Ground-state energy of a 1:2:1 mixture of point ions with Z = 1, 2 and 8 in 3 dimensions

Classical point ions of the species P, Q and R, with charges Z = 1, 2 and 8, fill space in the proportions 1:2:1. The pair energy is Z_i Z_j/r. A rigid background of charge density −1 neutralizes them, so a formula unit takes the volume 13. Bound E₀, the infimum of the energy per formula unit PQ₂R over all periodic arrangements, with any cell.

Bounds are rounded outwards (lower ones down, upper ones up). Gaps and other differences come from the printed bounds.

Spread each charge over a ball of radius a. That can only lower the repulsions, and the smeared system's field energy is nonnegative. Undoing the self-energy and the change in the background's attraction leaves −3Z²/(5a) − 2πZa²/5 per particle (Onsager, Lieb and Narnhofer). With one radius for all, the best volume is ΣZ²/ΣZ = 73/13, so a = 1.103 and E₀ ≥ −59.59 (bounds use the unrounded a). It's better to let each cover just the background that it neutralizes, which gives −0.9Z²/a:
species | a | bound per particle | number
P | 0.62035 | −1.45080 | 1
Q | 0.78159 | −4.60598 | 2
R | 1.2407 | −46.42537 | 1
The sum is E₀ ≥ −57.089.

Neutral crystals can coexist as thick slabs, and their energies add. The table gives Ewald energies per particle. It has the pure crystals and the best compounds tried (overall or for this composition), whose free parameters are tuned within a range.
formula | structure type | if unmixed | change | value, at most
P | bcc | – | – | −1.444230
Q | bcc | – | – | −4.585146
R | bcc | – | – | −46.215384
PR | rock salt | −23.829807 | −0.054 | −23.883912
PR | NiAs (c/a = 1.63) | −23.829807 | −0.052 | −23.882122
P₂Q | MgCu₂ | −2.491202 | −0.0052 | −2.496429
P₂R | AlB₂ (c/a = 0.98) | −16.367948 | −0.040 | −16.407937
Q₂R | AlB₂ (c/a = 1.06) | −18.461892 | −0.043 | −18.504851
PQ₂R | Heusler | −14.207477 | 0.19 | −14.018307
P₃QR | cubic perovskite | −11.026644 | −0.019 | −11.045531
Q₁₃R | NaZn₁₃ | −7.558734 | −0.015 | −7.573910
The lowest combination with the right composition is (1/6) P₂R + (5/6) Q₂R + (1/3) P₂Q, with E ≤ −56.9625. Here P₂R is P6/mmm with a = 2.272 and c/a = 0.984, R at (0, 0, 0), P at (1/3, 2/3, 1/2). Here Q₂R is P6/mmm with a = 2.356 and c/a = 1.059, R at (0, 0, 0), Q at (1/3, 2/3, 1/2). Here P₂Q is Fd-3m (origin choice 1) with a = 3.175, Q at (0, 0, 0), P at (5/8, 5/8, 5/8). This state is 0.1265 above the better smearing bound. Overlaps account (from unrounded values) for 0.3% (P–P), 0.2% (P–Q), 0.8% (P–R), 5.3% (Q–Q), 12.3% (Q–R) and 3.6% (R–R), and field energy for the rest.

More generally, replace each pair energy by a smooth h_ij(r) that is no larger. If the matrix of Fourier transforms ĥ_ij(k) is positive semidefinite, the sum of h over all pairs and self-pairs is a sum of squares over k, so keeping k = 0 alone gives E₀ ≥ [Σ n_i n_j ∫(h_ij − v_ij)/13 − Σ n_i h_ii(0)]/2, where n = 1, 2, 1 and v_ij is the true pair energy. A semidefinite program takes h_ij as a Gaussian-smoothed pair energy plus a polynomial in r² times a Gaussian, and interval arithmetic verifies it. Its dual is the relaxed optimum, a set of neighbour shells (uncertified, and counted only above 0.02 neighbours) that no crystal need have. The uniform balls aren't among these functions, which is why a low degree can do worse. The table has the nearest shell of the pairs with R. Gaps are relative to the size of the upper bound.
method | R around P | R around Q | R around R | lower bound | gap | seconds (per Gaussian width)
one radius | – | – | – | −59.59 | 4.6% | –
own radii | – | – | – | −57.089 | 0.22% | –
degree 3 | 4.07 at 1.79 | 3.25 at 1.94 | 13 at 2.41 | −57.343 | 0.67% | 0.4
degree 7 | 4.38 at 1.74 | 4.95 at 1.88 | 7.13 at 2.33 | −57.0530 | 0.16% | 0.95
degree 15 | 4.73 at 1.72 | 5.21 at 1.87 | 6.16 at 2.32 | −57.0181 | 0.098% | 1.9
degree 25 | 4.79 at 1.72 | 5.18 at 1.87 | 6.17 at 2.32 | −57.0174 | 0.096% | 3.8
So −57.0174 ≤ E₀ ≤ −56.9625. For comparison, P₂R has 3 P around P at 1.31, 6 R around P at 1.72 and 2 R around R at 2.24; Q₂R has 3 Q around Q at 1.36, 6 R around Q at 1.85 and 6 R around R at 2.36; P₂Q has 6 P around P at 1.12, 6 Q around P at 1.32 and 4 Q around Q at 1.37.

Do the species mix? For one species with Z = 1 at density 1, the same method proves an energy ε of at least −1.448107 per particle. By scaling, a fully separated state, whatever its crystals, has E ≥ Σ n Z^(5/3) ε ≥ −56.9825, and the pure crystals above give E ≤ −56.8299. No trial state here is below −56.9825, so the bounds only show that mixing saves at most 0.1875 per formula unit.